An exciton moving across a magnetic field

An electron and a hole with mass ratio m_h/m_e = 4 have pseudomomentum K = 1 across a field B = 0.5, which puts their guiding centres K/B = 2 apart. In units with reduced mass and Coulomb coupling 1, their relative motion has H = ½(p + A)² + 0.02(x − 2)² + 0.02y² − 1/r, with A = (−0.15y, 0.15x, 0). Enclose E, the lowest level with even parity under z → −z, in the 3D continuum.

Bounds, including intermediate ones, are rounded outwards (lower ones down, upper ones up). Gaps and percentages come from the printed numbers.

Expanded, H = H₀ − 1/r with H₀ = ½p² + 0.03125ρ² − 0.08x + 0.15L_z + 0.08, where ρ² = x² + y². Its normal modes have Ω⁴ − 0.17Ω² + 0.0016 = 0, or Ω = 0.1 and 0.4, and motion along z is free. So its spectrum in the sector starts at E₀ = 0.25.

By the diamagnetic inequality, 0.48(p + A)² − 1/r ≥ −0.5/0.96. The rest of H is at least 0.0404, so E ≥ −0.4805. Giving 0.265p² to the attraction puts its level n = 1 at −0.5/0.53. Then H₀ − 0.265p² has Ω⁴ − 0.10375Ω² + 4.7266e-5 = 0, or Ω = 0.021391 and 0.32139; and a classical minimum of −0.13876, so it's at least 0.0326. Together, E ≥ −0.9108. From above, the trial function e^(−λr) with nℓ, m = 1s, 0 has ⟨H⟩ = 0.5λ² − λ + 0.08 + 0.0625/λ², and λ = 1.1 gives E ≤ −0.3633.

To prove E ≥ ε, show that H − ε has no negative eigenvalue. For a share t of the kinetic energy, write H − ε = [t(p² + λ²)/2 − 1/r] + W. The bracket is diagonal in the Sturmians, which are Coulomb functions with the common exponent λ and ⟨1/r⟩ = 1. Its entries are tλn − 1, with n = radial nodes + ℓ + 1, so only the first few are negative. If W ≥ 0, then W ≥ WP(PWP)⁻¹PW for any projector P (Aronszajn), and with P on a few Sturmians that leaves a finite matrix. For one function φ, with w = ⟨s, Wφ⟩ on each Sturmian s, the determinant changes sign, so that one negative eigenvalue is lifted, if ⟨φ, Wφ⟩ + Σw²/(tλn − 1) < 0. Sturmians left out of a table have w = 0.

Take t = 0.54, λ = 1.2 and ε = −0.404. Then H₀ − 0.27p² has Ω⁴ − 0.1025Ω² + 3.90625e-5 = 0, or Ω = 0.0195582 and 0.319558; and a classical minimum of −0.15552, so it's at least 0.014038. That is at least ε + tλ²/2 = −0.0152, so W ≥ 0. For the single Sturmian φ with nℓ, m = 1s, 0, which L_z annihilates,
  Wφ = [0.552/r − 0.236 + 0.03125ρ² − 0.08x]φ.
The table has each operator's element between s and φ at λ = 1. By scaling, w is their sum with the weights −0.236/1.2 ≈ −0.19667, 0.03125/1.2³ ≈ 0.018084 and −0.08/1.2² ≈ −0.055556, plus 0.552 for s = φ.
s (nℓ, m) | overlap | ρ² | x | w | tλn − 1 | w²/(tλn − 1)
1s, 0 | 1 | 2 | 0 | 0.3915 | −0.352 | −0.4354
2s, 0 | −√2/2 | −3√2 | 0 | 0.06234 | 0.296 | 0.01313
2p, 1 | 0 | 0 | −1 | 0.05556 | 0.296 | 0.01043
2p, −1 | 0 | 0 | 1 | −0.05556 | 0.296 | 0.01043
3s, 0 | 0 | 2√3 | 0 | 0.06264 | 0.944 | 0.004157
3p, 1 | 0 | 0 | 1/2 | −0.02778 | 0.944 | 8.2e-4
3p, −1 | 0 | 0 | −1/2 | 0.02778 | 0.944 | 8.2e-4
3d, 0 | 0 | −√6 | 0 | −0.04430 | 0.944 | 0.0021
4s, 0 | 0 | −1 | 0 | −0.01808 | 1.592 | 2.1e-4
4d, 0 | 0 | 1 | 0 | 0.01808 | 1.592 | 2.1e-4
The last column and ⟨φ, Wφ⟩ = 0.3915 add up to −0.0016 < 0. That lifts the bracket's only negative entry, so E ≥ −0.404.

A mixture φ = Σ c·s does better, at t = 0.44, λ = 1.5 and ε = −0.389. Then H₀ − 0.22p² has Ω⁴ − 0.115Ω² + 0.00015625 = 0, or Ω = 0.037083 and 0.33708; and a classical minimum of −0.06336, so it's at least 0.12372. That covers ε + tλ²/2 = 0.106. With ⟨X⟩ for ⟨s, Xφ⟩ at λ = 1.5,
  w = ⟨s, Wφ⟩ = 0.84·n·c − 0.656⟨1⟩ + 0.03125⟨ρ²⟩ − 0.08⟨x⟩, as L_z annihilates φ.
s (nℓ, m) | c | ⟨1⟩ | ⟨ρ²⟩ | ⟨x⟩ | w | tλn − 1 | w²/(tλn − 1)
1s, 0 | 5 | 3.805 | 4.220 | 0 | 1.836 | −0.34 | −9.914
2s, 0 | −1 | −3.6904 | −10.434 | 0 | 0.4148 | 0.32 | 0.5377
2p, 1 | 0 | 0 | 0 | −3.165 | 0.2532 | 0.32 | 0.2003
2p, −1 | 0 | 0 | 0 | 3.165 | −0.2532 | 0.32 | 0.2003
3s, 0 | 0 | 0.81650 | 10.938 | 0 | −0.1938 | 0.98 | 0.038
3p, 1 | 0 | 0 | 0 | 2.368 | −0.1894 | 0.98 | 0.037
3p, −1 | 0 | 0 | 0 | −2.368 | 0.1894 | 0.98 | 0.037
3d, 0 | 0 | 0 | −6.195 | 0 | −0.1936 | 0.98 | 0.038
4s, 0 | 0 | 0 | −5.253 | 0 | −0.1642 | 1.64 | 0.016
4p, 1 | 0 | 0 | 0 | −0.4969 | 0.03975 | 1.64 | 9.6e-4
4p, −1 | 0 | 0 | 0 | 0.4969 | −0.03975 | 1.64 | 9.6e-4
4d, 0 | 0 | 0 | 3.996 | 0 | 0.1249 | 1.64 | 0.0095
5s, 0 | 0 | 0 | 0.9370 | 0 | 0.02928 | 2.3 | 3.7e-4
5d, 0 | 0 | 0 | −0.7839 | 0 | −0.02450 | 2.3 | 2.6e-4
Here Σ cw = 8.765 and the last column sums to −8.798. Their total is negative, so E ≥ −0.389.

Now P takes all Sturmians with n ≤ N. The upper bound is Rayleigh–Ritz's in the same shells, with its own λ, and both are checked in interval arithmetic.
N | functions | λ | t | lower | upper | gap/binding | seconds, given λ
1 | 1 | 1.2 | 0.54 | −0.403 | −0.363 | 0.064 | 0.01
2 | 4 | 1.4 | 0.48 | −0.3795 | −0.3731 | 0.010 | 0.02
3 | 10 | 1.2 | 0.54 | −0.37623 | −0.37504 | 0.0019 | 0.02
5 | 35 | 1.5 | 0.44 | −0.375531 | −0.375498 | 5.3e-5 | 0.03
7 | 84 | 1.5 | 0.44 | −0.37551312 | −0.37551200 | 1.8e-6 | 0.07
10 | 220 | 1.5 | 0.44 | −0.375512463 | −0.375512446 | 2.7e-8 | 0.3
The binding energy obeys 0.625512446 ≤ E₀ − E ≤ 0.625512463, and relative gaps use its lower end. The earlier lower bounds fall short of the best upper one by 17% (diamagnetic inequality), 86% (shared kinetic energy), 4.6% (one-function projection) and 2.2% (mixture).

Perturbation theory from −1/2 adds 0.1425 at first order, and −0.01400 (ℓ = 0), −0.0144 (ℓ = 1) and −5/1536 (ℓ = 2) at second order. Its total, −0.3892, is below the best lower bound by 2.2% of the binding energy.

Keeping only the lowest angular momenta, at N = 5 and the same λ, with t searched afresh:
max ℓ | its weight in ψ at N = 10 (uncertified) | lower | upper
0 | 0.9828 | −0.386 | −0.3659
1 | 0.0156 | −0.37645 | −0.3743
2 | 0.0014 | −0.375608 | −0.37538
3 | 1.2e-4 | −0.375537 | −0.375490

The best Ritz function's moments (uncertified), with the first trial's in brackets, are ⟨1/r⟩ ≈ 1.06 (1.10), ⟨x²⟩ ≈ 0.849 (0.826), ⟨y²⟩ ≈ 0.764 (0.826), ⟨z²⟩ ≈ 0.908 (0.826), ⟨x⟩ ≈ 0.214 (0) and ⟨L_z⟩ ≈ −0.00796 (0).

Varying m_h/m_e, which leaves E₀ the same:
m_h/m_e | binding at least | at most
1.25 | 0.59294 | 0.59295
2 | 0.60175 | 0.60177
4 | 0.62551 | 0.62552
5 | 0.63407 | 0.63408

The sector's lowest level of H + gx is concave in g, and its slope is the mean ⟨x⟩. So the chords between lower bounds at ±g and E ≤ −0.375512446 enclose that mean.
g | lower at g | lower at −g | mean ≥ | ≤
0.02 | −0.371817377 | −0.380424074 | 0.184 | 0.246
0.002 | −0.375090213 | −0.375946836 | 0.2111 | 0.2172
0.0002 | −0.375469695 | −0.375555353 | 0.21375 | 0.21454
The exciton's velocity is dE/dK = 0.08·(2 − ⟨x⟩), so 0.142836 ≤ dE/dK ≤ 0.142900, against 0.16 without the field.